Positive kernels for the spin-½ chain with Ising couplings 4/(r + 1)² and short-range XX bonds

Each site n ∈ ℤ has a spin Sₙ of length ½ (ħ = 1), and

H = Σₙ Σᵣ J(r) SᶻₙSᶻₙ₊ᵣ + Σₙ [0.25 (SˣₙSˣₙ₊₁ + SʸₙSʸₙ₊₁)],

with J(r) = 4/(r + 1)² for every r ≥ 1. Bound the ground-state energy per site, e, with no cut-off on the range.

Bounds are rounded outwards (lower ones down, upper ones up), and each term of a lower bound, such as the self-energy, is rounded down. Gaps and percentages come from the printed numbers.

For a block of ℓ adjacent spins with total spin T, let Q(ℓ) = (Tᶻ)² ≥ 0. Summed over positions, it holds each pair at distance r < ℓ with weight 2(ℓ − r), and each (Sᶻₙ)² with weight ℓ. Since J = 1, 4/9, 1/4, 4/25, 1/9, 4/49, … is convex, the numbers a(ℓ) = [J(ℓ − 1) − 2J(ℓ) + J(ℓ + 1)]/2 are positive: a(4) = 37/1800, a(5) ≈ 0.00971, a(6) ≈ 0.00517, a(7) ≈ 0.00301, …. Per site, the sum of a(ℓ)Q(ℓ) over ℓ ≥ 4 is ½G(0) (Sᶻₙ)² + Σᵣ G(r) SᶻₙSᶻₙ₊ᵣ, where G equals J for r ≥ 3 and continues inwards along a straight line, G(2) = 17/50, G(1) = 43/100 and G(0) = 13/25. G is called a positive kernel because this operator is nonnegative. Odd blocks have half-integer spin and Q ≥ 1/4, so it is even at least (1/4)[a(5) + a(7) + …] ≥ 0.0038.

Taking that operator out of H leaves J − G = 57/100 at r = 1 and 47/450 at r = 2, the short-range terms, and the self-energy −(13/50) (Sᶻₙ)² = −13/200. Apart from that constant, this is the sum of the translates of

K = (57/200) (Sᶻ₁Sᶻ₂ + Sᶻ₂Sᶻ₃) + (47/450) Sᶻ₁Sᶻ₃ + (1/8) (Sˣ₁Sˣ₂ + Sʸ₁Sʸ₂ + Sˣ₂Sˣ₃ + Sʸ₂Sʸ₃),

and so at least K's lowest level per site. The sectors of K begin at −0.1705 for total Sᶻ = ±½ (3 states) and 607/3600 ≈ 0.169 for ±3/2 (1). So e ≥ −0.1705 − 0.065 + 0.0038 = −0.2317.

A matrix-product state of bond dimension 24, with blocks of over 49 spins bounded piecewise by Cauchy–Schwarz, gives e ≤ −0.2101. It has ⟨Q(4)⟩ = 0.13, ⟨Q(5)⟩ = 0.26, ⟨Q(6)⟩ = 0.13, ⟨Q(7)⟩ = 0.26 and ⟨Q(12)⟩ = 0.14. Its Σ a(ℓ)[⟨Q(ℓ)⟩ − min Q(ℓ)] over 4 ≤ ℓ ≤ 49 is 0.0040, which is 19% of the gap from −0.2101 down to −0.2317.

Using only blocks with ℓ ≥ 6 gives G(0), …, G(4) ≈ 0.2585, 0.2290, 0.1995, 0.1701, 0.1406, so J − G ≈ 0.7710, 0.2449, 0.0799, 0.0194. Sharing each remaining term unevenly among its copies on five spins gives

K = 0.1 Sᶻ₁Sᶻ₂ + 0.2855 Sᶻ₂Sᶻ₃ + 0.2855 Sᶻ₃Sᶻ₄ + 0.1 Sᶻ₄Sᶻ₅ + 0.05 Sᶻ₁Sᶻ₃ + 0.1449 Sᶻ₂Sᶻ₄ + 0.05 Sᶻ₃Sᶻ₅ + 0.03995 Sᶻ₁Sᶻ₄ + 0.03995 Sᶻ₂Sᶻ₅ + 0.0194 Sᶻ₁Sᶻ₅ + 0.05 (Sˣ₁Sˣ₂ + Sʸ₁Sʸ₂) + 0.075 (Sˣ₂Sˣ₃ + Sʸ₂Sʸ₃) + 0.075 (Sˣ₃Sˣ₄ + Sʸ₃Sʸ₄) + 0.05 (Sˣ₄Sˣ₅ + Sʸ₄Sʸ₅).

The sectors of K begin at −0.1883 for total Sᶻ = ±½, −0.091 for ±3/2 and 0.2788 for ±5/2. So e ≥ −0.1883 − 0.0324 (self-energy) + 0.0014 (odd blocks) − 0.0001 (rounding of the couplings) = −0.2194.

Below, couplings that fit in a cluster are bounded by minimizing over density matrices with equal left and right marginals. The longer ones are each set to their least value, −0.25 J(r), or absorbed in a kernel that equals J at those distances. It is the straight line, or an optimized one that may hold any squares of weighted sums of 25 adjacent spins and reweight the odd blocks. A gap is the distance to −0.2101 as a fraction of |e| ≈ 0.2101.

spins | ΣJ beyond the cluster | bond by bond | gap | straight line | gap | optimized | gap | its time
3 | 1.1 | −0.499 | 138% | −0.2317 | 10% | −0.231 | 9.9% | 0.08 s
4 | 0.89 | −0.477 | 127% | −0.2317 | 10% | −0.231 | 9.9% | 0.09 s
5 | 0.73 | −0.393 | 87% | −0.2191 | 4.3% | −0.2186 | 4.0% | 0.1 s
6 | 0.61 | −0.385 | 83% | −0.2191 | 4.3% | −0.2186 | 4.0% | 0.1 s
7 | 0.53 | −0.344 | 64% | −0.2148 | 2.2% | −0.2145 | 2.1% | 0.3 s
8 | 0.47 | −0.340 | 62% | −0.2148 | 2.2% | −0.2145 | 2.1% | 3 s

Altogether −0.2145 ≤ e ≤ −0.2101. The lower bound comes from the table's optimized entry for seven spins, by a separate certificate that is not printed. On eight spins the optimized kernel leaves a gap of 0.0044, 30 times smaller than the 0.1299 from bounding far bonds one by one. The kernels there, and the uncertified means of SᶻₙSᶻₙ₊ᵣ, are:

r | J | straight-line G | optimized G | mean with the optimized G | in the trial state
0 | – | 0.124 | 0.132 | – | –
1 | 1.0 | 0.115 | 0.127 | −0.184 | −0.192
2 | 0.44 | 0.106 | 0.120 | 0.121 | 0.137
3 | 0.25 | 0.096 | 0.110 | −0.118 | −0.133
4 | 0.16 | 0.087 | 0.099 | 0.112 | 0.128
5 | 0.11 | 0.078 | 0.086 | −0.118 | −0.127
6 | 0.082 | 0.068 | 0.073 | 0.121 | 0.125
7 | 0.063 | 0.059 | 0.061 | −0.184 | −0.125